A spin-1 Coulomb problem with Rashba coupling, in a Zeeman field

In effective atomic units, H = ½p² + 1.5(S_xp_y − S_yp_x) − 0.25S_z − 1/r, with spin-1 matrices S. Enclose E, the lowest level with J_z = L_z + S_z = 1, in the 2D continuum.

Bounds, including intermediate ones, are rounded outwards (lower ones down, upper ones up), and each ε up to which W ≥ 0 is proved is rounded down. Gaps and percentages come from the printed numbers.

Without the attraction, H₀ has the lowest band ½p² − √((1.5p_y)² + (1.5p_x)² + 0.25²). At its minimum the spin makes an angle with the field whose cosine is 1/9, and the energy is E₀ = −1.5²/2 − 0.25²/4.5 = −41/36.

Absorbing the coupling into a matrix gauge field costs at most (2.25 + 2.25)/2, so the diamagnetic inequality gives E ≥ −2 − 2.25 − 0.25 = −4.5. Giving 0.285p² to the attraction puts its lowest level in this sector, n = 1/2, at −2/0.57. Then the band of H₀ − 0.285p² starts at −1.5²/0.86 − 0.43·0.25²/4.5 ≥ −2.623. Together, E ≥ −6.132. From above, the trial function e^(−λr) with n, m, spin = 1/2, 0, +1 has ⟨H⟩ = 0.5λ² − 2λ − 0.25, and λ = 2 gives E ≤ −2.25.

To prove E ≥ ε, show that H − ε has no negative eigenvalue. For a share t of the kinetic energy, write H − ε = [t(p² + λ²)/2 − 1/r] + W. The bracket is diagonal in the Sturmians, which are Coulomb functions with the common exponent λ and ⟨1/r⟩ = 1. Its entries are tλn − 1, with n = radial nodes + |m| + ½, so only the first few are negative. If W ≥ 0, then W ≥ WP(PWP)⁻¹PW for any projector P (Aronszajn), and with P on a few Sturmians that leaves a finite matrix. For one function φ, with w = ⟨s, Wφ⟩ on each Sturmian s, the determinant changes sign, so that one negative eigenvalue is lifted, if ⟨φ, Wφ⟩ + Σw²/(tλn − 1) < 0. Sturmians left out of a table have w = 0.

Take t = 0.42, λ = 3 and ε = −3.84. Then the band of H₀ − 0.21p² starts at −1.5²/1.16 − 0.58·0.25²/4.5 ≥ −1.94772. That is at least ε + tλ²/2 = −1.95, so W ≥ 0. For the single Sturmian φ with n, m, spin = 1/2, 0, +1,
  Wφ = [0.87/r − 0.66 + 1.5(S_xp_y − S_yp_x) − 0.25S_z]φ.
The table has each operator's element between s and φ at λ = 1. By scaling, w is their sum with the weights −0.66/3 = −0.22, 1.5 and −0.25/3 ≈ −0.083333, plus 0.87 for s = φ.
s (n, m, spin) | overlap | S_xp_y − S_yp_x | S_z | w | tλn − 1 | w²/(tλn − 1)
1/2, 0, +1 | 1/2 | 0 | 1/2 | 0.7183 | −0.37 | −1.394
3/2, 0, +1 | −1/2 | 0 | −1/2 | 0.1517 | 0.89 | 0.02586
3/2, 1, 0 | 0 | 1/2 | 0 | 0.7500 | 0.89 | 0.6320
The last column and ⟨φ, Wφ⟩ = 0.7183 add up to −0.018 < 0. That lifts the bracket's only negative entry, so E ≥ −3.84.

A mixture φ = Σ c·s does better, at t = 0.55, λ = 1.8 and ε = −3.45. Then the band of H₀ − 0.275p² starts at −1.5²/0.9 − 0.45·0.25²/4.5 = −2.50625. That covers ε + tλ²/2 = −2.559. With ⟨X⟩ for ⟨s, Xφ⟩ at λ = 1.8,
  w = ⟨s, Wφ⟩ = 0.81·n·c + 1.83⟨1⟩ + 1.5⟨S_xp_y − S_yp_x⟩ − 0.25⟨S_z⟩.
s (n, m, spin) | c | ⟨1⟩ | ⟨S_xp_y − S_yp_x⟩ | ⟨S_z⟩ | w | tλn − 1 | w²/(tλn − 1)
1/2, 0, +1 | 20 | 4.722 | −2.500 | 4.722 | 11.81 | −0.505 | −276.2
3/2, 0, +1 | 3 | −3.056 | −0.8660 | −3.056 | −2.482 | 0.485 | 12.70
3/2, 1, 0 | −5 | −3.6855 | 11.225 | 0 | 4.018 | 0.485 | 33.29
5/2, 0, +1 | 0 | −1.667 | 2.500 | −1.667 | 1.116 | 1.475 | 0.84
5/2, 1, 0 | −1 | 1.017 | 2.598 | 0 | 3.733 | 1.475 | 9.448
5/2, 2, −1 | 1 | 1.389 | −6.124 | −1.389 | −4.272 | 1.475 | 12.37
7/2, 0, +1 | 0 | 0 | 0.8660 | 0 | 1.299 | 2.465 | 0.68
7/2, 1, 0 | 0 | 0.7857 | −0.5000 | 0 | 0.6878 | 2.465 | 0.19
7/2, 2, −1 | 0 | −0.6211 | −1.581 | 0.6211 | −3.663 | 2.465 | 5.443
Here Σ cw = 200.7 and the last column sums to −201.2. Their total is negative, so E ≥ −3.45.

Now P takes all Sturmians with n ≤ N. The upper bound is Rayleigh–Ritz's in the same shells, with its own λ, and both are checked in interval arithmetic.
N | functions | λ | t | lower | upper | gap/binding | seconds, given λ
1/2 | 1 | 2.7 | 0.46 | −3.86 | −2.2 | 0.73 | 0.008
3/2 | 3 | 2.6 | 0.435 | −3.475 | −3.14 | 0.15 | 0.01
5/2 | 6 | 2.6 | 0.427 | −3.4175 | −3.394 | 0.010 | 0.01
9/2 | 12 | 2.6 | 0.426 | −3.410803 | −3.41046 | 1.5e-4 | 0.01
13/2 | 18 | 2.6 | 0.426 | −3.4107124 | −3.4107079 | 2.0e-6 | 0.01
19/2 | 27 | 2.6 | 0.42 | −3.4107111703 | −3.4107111636 | 2.9e-9 | 0.009
λ and t are only roughly tuned in each row, so a row can do worse than an earlier bound. The binding energy obeys 2.2718222747 ≤ E₀ − E ≤ 2.2718222815, and relative gaps use its lower end. The earlier lower bounds fall short of the best upper one by 48% (diamagnetic inequality), 120% (shared kinetic energy), 19% (one-function projection) and 1.7% (mixture).

Perturbation theory from −2 adds −0.25 at first order, and −1.125 (|m| = 1) at second order. Its total, −3.3750, is above the best upper bound by 1.6% of the binding energy.

At N = 9/2 and λ = 2.6, a small t leaves more Sturmians with tλn < 1, and a large t makes W ≥ 0 fail sooner:
t | 1/(tλ) | W ≥ 0 is proved up to ε = | lower
0.04 | 9.62 | −1.321 | none found
0.1 | 3.85 | −1.601 | −3.4161
0.2 | 1.92 | −2.094 | −3.41168
0.426 | 0.903 | −3.408 | −3.410803
0.71 | 0.542 | −6.284 | −6.29

The best Ritz function's moments (uncertified), with the first trial's in brackets, are ⟨1/r⟩ ≈ 4.02 (4.00), ⟨r⟩ ≈ 0.492 (0.500), ⟨S_xp_y − S_yp_x⟩ ≈ −1.65 (0) and ⟨S_z⟩ ≈ 0.667 (1.00). The weights of abs(m) = 0, 1 and 2 are 0.7107, 0.2459 and 0.0434.

Other levels, bounded the same way:
sector | level | lower | upper | level − E ≥ | ≤
J_z = 0 | 1 | −3.8340 | −3.8337 | −0.4233 | −0.4229
J_z = 2 | 1 | −1.7912 | −1.7911 | 1.6195 | 1.6197
J_z = −1 | 1 | −3.1029 | −3.1028 | 0.3078 | 0.3080

The sector's lowest level of H + gS_z is concave in g, and its slope is the mean ⟨S_z⟩. So the chords between lower bounds at ±g and E ≤ −3.4107111636 enclose that mean.
g | lower at g | lower at −g | mean ≥ | ≤
0.07 | −3.3644558373 | −3.4578546040 | 0.660 | 0.674
0.007 | −3.4060449044 | −3.4153863150 | 0.6666 | 0.6679
0.0008 | −3.4101774326 | −3.4112450241 | 0.66716 | 0.66733